Forces and potentials from energy bounds for ¹A₁, ³B₂ and ¹B₂ in two electrons on charges 3/2, 3/2 and 1/2 (equilateral triangle, R = 1.25 bohr)

Two electrons move in the continuum around fixed point charges: X(1), X(2) and X(3) form an equilateral triangle of side R, where R = 1.25. In atomic units Ĥ = h₁ + h₂ + 1/r₁₂, with h = −∇²/2 − (3/2)/r_X(1) − (3/2)/r_X(2) − (1/2)/r_X(3). Energies omit the Coulomb energy among the centres, 2·(3/4)/1.25 + (9/4)/1.25 = 3. The point group is C2v, with X(1) at (0, 0.63, −0.15), X(2) at (0, −0.63, −0.15) and X(3) at (0, 0, 0.93). In each of the sectors ¹A₁ (totally symmetric), ³B₂ (transforming like y) and ¹B₂, the levels are E₀ ≤ E₁ ≤ …, with each multiplet counted once. What does an enclosure of E₀ prove about the exact state?

Bounds are rounded outwards (lower ones and ρ down, upper ones up), and the factor 2λ + 2c − s is rounded up. Relative widths come from the printed numbers.

Certified lower bounds on the levels of h include −2.9857 (1a₁), −1.8158 (1b₂), −1.3757 (2a₁), −1.0378 (3a₁), −0.7419 (2b₂) and −0.6913 (3b₂). Their sums bound the levels of Ĥ, as the repulsion is positive. Bazley's projection, 1/r₁₂ ≥ (Q r₁₂ Q)⁻¹ with Q spanned by the pairs of 39 orbitals, restores part of it:

sector | some low configurations without repulsion | Bazley's E₀ ≥ | Bazley's E₁ ≥
¹A₁ | (1a₁)² −5.9714, 1a₁ 2a₁ −4.3614, 1a₁ 3a₁ −4.0235 | −5.0633 | −3.7355
³B₂ | 1a₁ 1b₂ −4.8015, 1a₁ 2b₂ −3.7276, 1a₁ 3b₂ −3.6770 | −4.1993 | −3.4128
¹B₂ | 1a₁ 1b₂ −4.8015, 1a₁ 2b₂ −3.7276, 1a₁ 3b₂ −3.6770 | −3.9311 | −3.3850

A normalized ψ of K correlated Gaussians has λ = ⟨Ĥ⟩ and r = (Ĥ − λ)ψ. Even with half its kinetic energy, h is certified to stay above −4.2. So with T the electrons' kinetic energy and any s > 0, Ĥ + c ≥ (T + s)/2 for c = 8.4 + s/2. Given ρ ≤ E₁ and μ ≥ ⟨r|(Ĥ + c)⁻¹|r⟩, the weighted Temple inequality bounds λ − E₀ by ε = μ(ρ + c)/(ρ − λ). Where Bazley's bound on E₀ is closer, ε is the distance to that. The part χ of ψ orthogonal to the exact state lies above ρ and has ⟨χ|Ĥ − E₀|χ⟩ ≤ ε, so ‖χ‖² ≤ b = ε/(ρ − λ) and ⟨χ|T|χ⟩ ≤ τ = 2ε + (2λ + 2c − s)b. By hydrogen's inequality ⟨χ|1/r|χ⟩ ≤ ‖χ‖‖∇χ‖, its 1/r₁₂ is at most √(bτ), and its Σ1/r over both electrons twice that. For an operator A ≥ 0, √⟨A⟩ obeys the triangle inequality, so the exact mean lies between the two values (√⟨ψ|A|ψ⟩ ± √⟨χ|A|χ⟩)², once the larger is divided by 1 − b. Each step is rounded outwards, with μ covering the rounding of λ, and each ± has one more unit in its last digit for the rounding of the root before it.

¹A₁ has ρ = −3.736, s = 2 and c = 9.4. Some smaller bases give:

K | λ | μ | ε | b | τ | √(T in ψ) ± √τ | exact T
32 | −5.02201 | 0.000411 | 0.00182 | 0.00142 | 0.0133 | 1.578 ± 0.117 | [2.13, 2.88]
64 | −5.022155 | 4.63×10⁻⁵ | 0.000204 | 0.000159 | 0.00149 | 1.5778 ± 0.0388 | [2.36, 2.62]
128 | −5.0221711 | 4.80×10⁻⁶ | 0.0000212 | 1.65×10⁻⁵ | 0.000154 | 1.5778 ± 0.0126 | [2.449, 2.530]

At K = 256 (63 s), λ = −5.02217267 and μ = 7.54×10⁻⁷. Rounding up, ε = 0.00000333, b = 0.00000333/1.28617267 = 2.59×10⁻⁶, τ = 2·0.00000333 + 6.76·2.59×10⁻⁶ = 2.42×10⁻⁵ and √(bτ) = 7.92×10⁻⁶.

A | mean in ψ | its root ± √(bound in χ) | exact mean | relative width
T | 2.489366 | 1.57777 ± 0.00493 | [2.473, 2.505] | 1.3%
1/r₁₂ | 0.862938 | 0.92894 ± 0.00283 | [0.857, 0.869] | 1.4%
Σ1/r_X(1) | 2.498131 | 1.58055 ± 0.00399 | [2.485, 2.511] | 1.0%
Σ1/r_X(3) | 1.760170 | 1.32671 ± 0.00399 | [1.749, 1.771] | 1.2%

³B₂ has ρ = −3.413, s = 2 and c = 9.4. Some smaller bases give:

K | λ | μ | ε | b | τ | √(T in ψ) ± √τ | exact T
32 | −4.18955 | 0.000532 | 0.00411 | 0.00530 | 0.0529 | 1.739 ± 0.231 | [2.2, 4.0]
64 | −4.189746 | 5.66×10⁻⁵ | 0.000437 | 0.000563 | 0.00563 | 1.7391 ± 0.0752 | [2.76, 3.30]
128 | −4.1897665 | 5.92×10⁻⁶ | 0.0000457 | 5.89×10⁻⁵ | 0.000588 | 1.7391 ± 0.0244 | [2.94, 3.12]

At K = 256 (78 s), λ = −4.18976842 and μ = 1.19×10⁻⁶. Rounding up, ε = 0.00000918, b = 0.00000918/0.77676842 = 1.19×10⁻⁵, τ = 2·0.00000918 + 8.43·1.19×10⁻⁵ = 0.000119 and √(bτ) = 3.77×10⁻⁵.

A | mean in ψ | its root ± √(bound in χ) | exact mean | relative width
T | 3.02446 | 1.7391 ± 0.0111 | [2.985, 3.064] | 2.6%
1/r₁₂ | 0.584056 | 0.76424 ± 0.00616 | [0.574, 0.594] | 3.4%
Σ1/r_X(1) | 2.343352 | 1.53080 ± 0.00870 | [2.316, 2.371] | 2.3%
Σ1/r_X(3) | 1.536454 | 1.23954 ± 0.00870 | [1.514, 1.559] | 2.9%

¹B₂ has ρ = −3.385, s = 2 and c = 9.4. Some smaller bases give:

K | λ | μ | ε | b | τ | √(T in ψ) ± √τ | exact T
32 | −3.8844 | 0.00110 | 0.0133 | 0.0267 | 0.268 | 1.581 ± 0.519 | [1.1, 4.6]
64 | −3.88484 | 0.000132 | 0.00159 | 0.00319 | 0.0321 | 1.581 ± 0.181 | [1.9, 3.2]
128 | −3.884893 | 1.77×10⁻⁵ | 0.000213 | 0.000427 | 0.00429 | 1.5809 ± 0.0656 | [2.29, 2.72]

At K = 256 (79 s), λ = −3.8848993 and μ = 2.59×10⁻⁶. Rounding up, ε = 0.0000312, b = 0.0000312/0.4998993 = 6.25×10⁻⁵, τ = 2·0.0000312 + 9.04·6.25×10⁻⁵ = 0.000628 and √(bτ) = 0.000199.

A | mean in ψ | its root ± √(bound in χ) | exact mean | relative width
T | 2.49915 | 1.5809 ± 0.0252 | [2.42, 2.58] | 6.4%
1/r₁₂ | 0.75895 | 0.8712 ± 0.0143 | [0.734, 0.785] | 6.7%
Σ1/r_X(1) | 2.13091 | 1.4598 ± 0.0201 | [2.07, 2.20] | 6.1%
Σ1/r_X(3) | 1.50051 | 1.2250 ± 0.0201 | [1.451, 1.551] | 6.7%

The total energy E is E₀ ∈ [λ − ε, λ] plus the centres' own 3. The virial theorem gives the force on a uniform stretch, −R dE/dR = E + ⟨T⟩:

state | E | E + ⟨T⟩ | dE/dR | the frame tends to
¹A₁ | [−2.0222, −2.0221] | [0.4508, 0.4829] | [−0.387, −0.360] | expand
³B₂ | [−1.1898, −1.1897] | [1.7952, 1.8743] | [−1.500, −1.436] | expand
¹B₂ | [−0.8850, −0.8848] | [1.5350, 1.6952] | [−1.36, −1.22] | expand

The exact means are ordered (with overlapping ones in braces) as follows.
T: {¹B₂, ¹A₁} < ³B₂
1/r₁₂: ³B₂ < ¹B₂ < ¹A₁
Σ1/r_X(1): ¹B₂ < ³B₂ < ¹A₁
Σ1/r_X(3): {¹B₂, ³B₂} < ¹A₁